Effective mass along ∇x from the ground state's density, in a simple cubic lattice with space group P4₃32

In the infinite continuum, H = −∇² + (∇²√ρ)/√ρ has ground state √ρ, where

ρ = 1 + 0.15 C₁ − 0.7 C₂
C₁ = sin(x + y) + sin(x − y) + cyclic
C₂ = cos x cos y cos z + sin x sin y sin z

For small k along ∇x the lowest band is φ|k|². Bound φ = m/m*, which is also a mean-field condensate's superfluid fraction at this density. “+ cyclic” adds the two images, under x → y → z → x, of all the terms before it in its sum.

Bounds are rounded outwards (lower ones down, upper ones up). Percentages come from the printed numbers.

For periodic u, the state √ρ exp(iκ(x + u)) has energy κ²J, where J = ⟨ρ|∇(x + u)|²⟩ is a mean over the cell. The best u is exact to order κ², so φ = min J. Subdividing the cell proves 0.15 ≤ ρ ≤ 1.95, so φ ≥ 0.15. By Cauchy–Schwarz, any conserved current also gives a lower bound. A uniform one gives φ ≥ 1/⟨1/ρ⟩ ≥ 0.75, and straight streamlines (Leggett) the mean of each line's harmonic mean, φ ≥ 0.80. At fixed x, ρ averages to 1, so no u(x) improves on φ ≤ 1.

Any u has a residual r = ∇·ρ∇(x + u), and correcting it would lower J by exactly ⟨r (−∇·ρ∇)⁻¹ r⟩. Replacing ρ there by its extremes puts the minimum between J − R/0.15 and J − R/1.95, where R = ⟨r (−∇²)⁻¹ r⟩. These 13 waves are needed, with −∇²f = tf:

wave | t | mean square
f₁ = cos x cos y − sin x sin z | 2 | 1/2
f₂ = cos x sin y sin z − sin x cos y cos z | 3 | 1/4
f₃ = sin y − cos z | 1 | 1
f₄ = cos 2x sin y + cos 2x cos z | 5 | 1/2
f₅ = sin x sin 2y − cos x sin 2z | 5 | 1/2
f₆ = cos 2y cos z + sin y cos 2z | 5 | 1/2
f₇ = cos 2x cos y sin z | 6 | 1/8
f₈ = cos x sin 2y cos z − sin x sin y sin 2z | 6 | 1/4
f₉ = sin 2x cos 2y + sin 2x cos 2z | 8 | 1/2
f₁₀ = cos 2x cos 2y cos z − cos 2x sin y cos 2z | 9 | 1/4
f₁₁ = sin 2x sin 2y sin z − sin 2x cos y sin 2z | 9 | 1/4
f₁₂ = cos x cos 2y sin 2z + sin x sin 2y cos 2z | 9 | 1/4
f₁₃ = cos 2x sin 2y sin 2z | 12 | 1/8

∇x·∇C₁ = 2 f₁ and ∇x·∇C₂ = f₂. So u = 0 has r = 0.3 f₁ − 0.7 f₂ and R = 0.3²×(1/2)/2 + 0.7²×(1/4)/3 ≈ 0.06333, giving 0.577 ≤ φ ≤ 0.968, which gains nothing from below. Next vary u in f₁ and f₂.

−∇·(C₁∇f₁) = 6 f₇ + 3 f₈ + 2 f₉
−∇·(C₂∇f₁) = (1/2) f₄ + (1/2) f₆ + f₁₀ + f₁₁
−∇·(C₁∇f₂) = (1/2) f₃ + (3/2) f₄ − (3/2) f₅ − (3/2) f₆ + (5/2) f₁₀ + (5/2) f₁₁ − (5/2) f₁₂
−∇·(C₂∇f₂) = −f₉ + (3/2) f₁₃

With coefficients c₁ and c₂, J = 1 − 0.3 c₁ + 0.35 c₂ + c₁² + 0.75 c₂². Near its minimum, u = 0.15 f₁ − 0.23 f₂ has J ≈ 0.9367 and
r = −0.01 f₂ + 0.01725 f₃ + 0.10425 f₄ − 0.05175 f₅ + 0.00075 f₆ − 0.135 f₇ − 0.0675 f₈ + 0.116 f₉ + 0.19125 f₁₀ + 0.19125 f₁₁ − 0.08625 f₁₂ − 0.2415 f₁₃.
Then R ≈ 0.00592 (its largest parts being 18% from f₄, 17% from f₁₁ and 17% from f₁₀), so 0.897 ≤ φ ≤ 0.934. The best u has the symmetry of ∇x·∇ρ, and all such waves up to a cutoff give:

symmetrized waves in u | J ≤ | φ ≥ | φ ≤ | width/(1 − φ) | time
3 with t ≤ 3 | 0.937 | 0.897 | 0.934 | 52% | 1 ms
9 with t ≤ 6 | 0.935 | 0.904 | 0.933 | 41% | 1 ms
20 with t ≤ 11 | 0.9305 | 0.9221 | 0.9298 | 11% | 1 ms
44 with t ≤ 19 | 0.9291 | 0.9270 | 0.9290 | 2.8% | 1 ms
98 with t ≤ 33 | 0.92870 | 0.92844 | 0.92868 | 0.34% | 2 ms
221 with t ≤ 56 | 0.928641 | 0.928608 | 0.928639 | 0.043% | 4 ms
492 with t ≤ 97 | 0.9286331 | 0.9286306 | 0.9286329 | 0.0032% | 22 ms

So 1.0768517 ≤ m*/m ≤ 1.0768545. Second order in ρ − 1 gives 1 − 0.06333, which is provably too high, by about 11% of 1 − φ.

Changing the modulation gives:

ρ | second order | certified φ
1 + 0.075 C₁ − 0.35 C₂ | 0.9842 | [0.9837, 0.9838]
1 − 0.7 C₂ | 0.9592 | [0.9564, 0.9565]
1 + 0.15 C₁ | 0.9775 | [0.9767, 0.9768]